Ground-state bootstrap of a loop of five Josephson junctions

Superconducting islands 1, 2, 3 and 4 and the ground, 0, are joined by the junctions 1–0 (area 2), 1–4, 2–3 (flux phase π), 2–4 (area 0.5) and 3–0. A junction of the default area, 1, has capacitance C and Josephson energy 2, in units of e²/2C. H = 4nᵀc⁻¹n + V, where c is the capacitance matrix in units of C, nⱼ = −i ∂/∂φⱼ counts Cooper pairs, with no cut-off, and
  V = −4 cos φ₁ − 2 cos φ₃ − 2 cos(φ₁ − φ₄) − cos(φ₂ − φ₄) + 2 cos(φ₂ − φ₃).
Bound the ground energy E₀ on both sides.

Bounds, including derived ones, are rounded outwards (lower ones down, upper ones up). Gaps and growth factors come from the printed numbers.

Here c = [3, 0, 0, −1; 0, 1.5, −1, −0.5; 0, −1, 2, 0; −1, −0.5, 0, 1.5], so the charging energy is (20n₁² + 16n₁n₂ + 8n₁n₃ + 32n₁n₄ + 56n₂² + 56n₂n₃ + 48n₂n₄ + 36n₃² + 24n₃n₄ + 48n₄²)/11. The ground state is invariant under (φ₁, φ₂, φ₃, φ₄) → (−φ₁, −φ₂, −φ₃, −φ₄). For an angle θ, write i[H, θ] = 2κm with [θ, m] = i, and V′ = i[m, V]. The stationarity of m sin tθ is the recursion 2κt⟨m cos tθ m⟩ = ⟨V′ sin tθ⟩ − ½κt³⟨cos tθ⟩. For instance, at t = 1:
  θ = φ₁: κ = 20/11, m = n₁ + 0.4n₂ + 0.2n₃ + 0.8n₄, V′ = 4 sin φ₁ + 0.4 sin φ₃ + 0.4 sin(φ₁ − φ₄) − 0.4 sin(φ₂ − φ₄) − 0.4 sin(φ₂ − φ₃)
    ⟨m cos θ m⟩ = 0.55 − 0.25⟨cos φ₁⟩ + 0.055⟨cos φ₄⟩ − 0.55⟨cos 2φ₁⟩ − 0.055⟨cos(φ₁ + φ₃)⟩ + 0.055⟨cos(φ₁ − φ₃)⟩ − 0.055⟨cos(2φ₁ − φ₄)⟩ + 0.055⟨cos(φ₁ + φ₂ − φ₄)⟩ + 0.055⟨cos(φ₁ + φ₂ − φ₃)⟩ − 0.055⟨cos(φ₁ − φ₂ + φ₃)⟩ − 0.055⟨cos(φ₁ − φ₂ + φ₄)⟩
  θ = φ₁ − φ₄: κ = 36/11, m = (n₁ − 4n₂ − 2n₃ − 8n₄)/9, V′ = (4 sin φ₁ − 4 sin φ₃ + 18 sin(φ₁ − φ₄) + 4 sin(φ₂ − φ₄) + 4 sin(φ₂ − φ₃))/9
    ⟨m cos θ m⟩ = (99 + 22⟨cos φ₄⟩ − 162⟨cos(φ₁ − φ₄)⟩ + 22⟨cos(φ₁ − φ₂)⟩ − 22⟨cos(2φ₁ − φ₄)⟩ + 22⟨cos(φ₁ + φ₃ − φ₄)⟩ − 22⟨cos(φ₁ − φ₃ − φ₄)⟩ − 99⟨cos(2φ₁ − 2φ₄)⟩ − 22⟨cos(φ₁ + φ₂ − 2φ₄)⟩ − 22⟨cos(φ₁ + φ₂ − φ₃ − φ₄)⟩ + 22⟨cos(φ₁ − φ₂ + φ₃ − φ₄)⟩)/648

For a real periodic F, H is the local energy ε = (H exp F)/exp F plus a positive form in the operators ∂ⱼ − ∂ⱼF. Take
  F = 0.9 cos φ₁ + 0.4 cos φ₃ + 0.4 cos(φ₁ − φ₄) + 0.1 cos(φ₂ − φ₄) − 0.4 cos(φ₂ − φ₃)
  ∂₁F = −0.9 sin φ₁ − 0.4 sin(φ₁ − φ₄)
  ∂₂F = −0.1 sin(φ₂ − φ₄) + 0.4 sin(φ₂ − φ₃)
  ∂₃F = −0.4 sin φ₃ − 0.4 sin(φ₂ − φ₃)
  ∂₄F = 0.4 sin(φ₁ − φ₄) + 0.1 sin(φ₂ − φ₄)
  ε = (−851 − 1300 cos φ₁ + 64 cos φ₂ − 380 cos φ₃ − 72 cos φ₄ + 405 cos 2φ₁ + 72 cos(φ₁ + φ₃) − 380 cos(φ₁ − φ₄) − 72 cos(φ₁ − φ₃) − 32 cos(φ₁ − φ₂) − 270 cos(φ₂ − φ₄) + 380 cos(φ₂ − φ₃) + 144 cos 2φ₃ + 32 cos(φ₃ − φ₄) + 72 cos(2φ₁ − φ₄) − 36 cos(φ₁ + φ₂ − φ₄) − 72 cos(φ₁ + φ₂ − φ₃) − 64 cos(φ₁ + φ₃ − φ₄) + 64 cos(φ₁ − φ₃ − φ₄) + 72 cos(φ₁ − φ₂ + φ₃) + 36 cos(φ₁ − φ₂ + φ₄) + 32 cos(φ₂ + φ₃ − φ₄) − 32 cos(φ₂ − φ₃ − φ₄) − 64 cos(φ₂ − 2φ₃) + 144 cos(2φ₁ − 2φ₄) + 32 cos(φ₁ + φ₂ − 2φ₄) + 64 cos(φ₁ + φ₂ − φ₃ − φ₄) − 64 cos(φ₁ − φ₂ + φ₃ − φ₄) + 14 cos(2φ₂ − 2φ₄) − 32 cos(2φ₂ − φ₃ − φ₄) + 144 cos(2φ₂ − 2φ₃))/550
A sum of squares proves ε ≥ −4.9, so E₀ ≥ −4.9.

At level L, an operator O combines products of up to L of V's exponentials, and of up to L − 1 with one nⱼ. Every state has ⟨O†O⟩ ≥ 0, and the ground state is stationary and has ⟨O†[H, O]⟩ ≥ 0 too. The least and greatest ⟨H⟩ that they allow bound E₀, by exactly checked semidefinite duals. The gap is from the lower bound to the best trial energy, relative to the energy gained from V, −E₀ ≈ 3.81.

L | operators | lower, from ⟨O†O⟩ alone | lower | upper | gap | seconds
1 | 15 | −5.18 | −4.76 | none | 0.25 | 0.2
2 | 105 | −3.871 | −3.826 | −1.23 | 0.0042 | 160

Trial states give E₀ ≤ −3.05 (a product state) and E₀ ≤ −3.810 (all |nⱼ| ≤ 6). The bootstrap's upper bound can't pass about −3.09, the ground energy with n shifted by (0, 0.5, 0, 0.5), whose commutators are the same. With constraints left out at level 2:

restriction | lower | distance from the best trial energy grows by
no exponential multiplies an nⱼ | −3.907 | ×6.1
⟨O†[H, O]⟩ ≥ 0 only at level 1, stationarity kept | −3.867 | ×3.6
no new operator uses φ₁ − φ₄ | −3.898 | ×5.5

The constraints bound other means too. The last two columns are uncertified.

mean of | certified at level 2, with ⟨H⟩ ≤ the trial energy | an optimum of ⟨O†O⟩ ≥ 0 at level 1 | product state
cos φ₁ | [0.742, 0.763] | 0.77 | 0.77
cos(φ₁ − φ₄) | [0.407, 0.493] | 0.60 | 0.23

With a flux phase of 0 on junction 2–3 instead, level 2 and a trial state put E₀ in [−4.133, −4.105], lower by at least 0.279. Second-order perturbation theory gives −6.33, which is provably too low. The harmonic approximation min V + ½Σω, with min V ≈ −9.320 and ω ≈ 2.69, 3.74, 3.74, 3.91, gives −2.28, which is provably too high.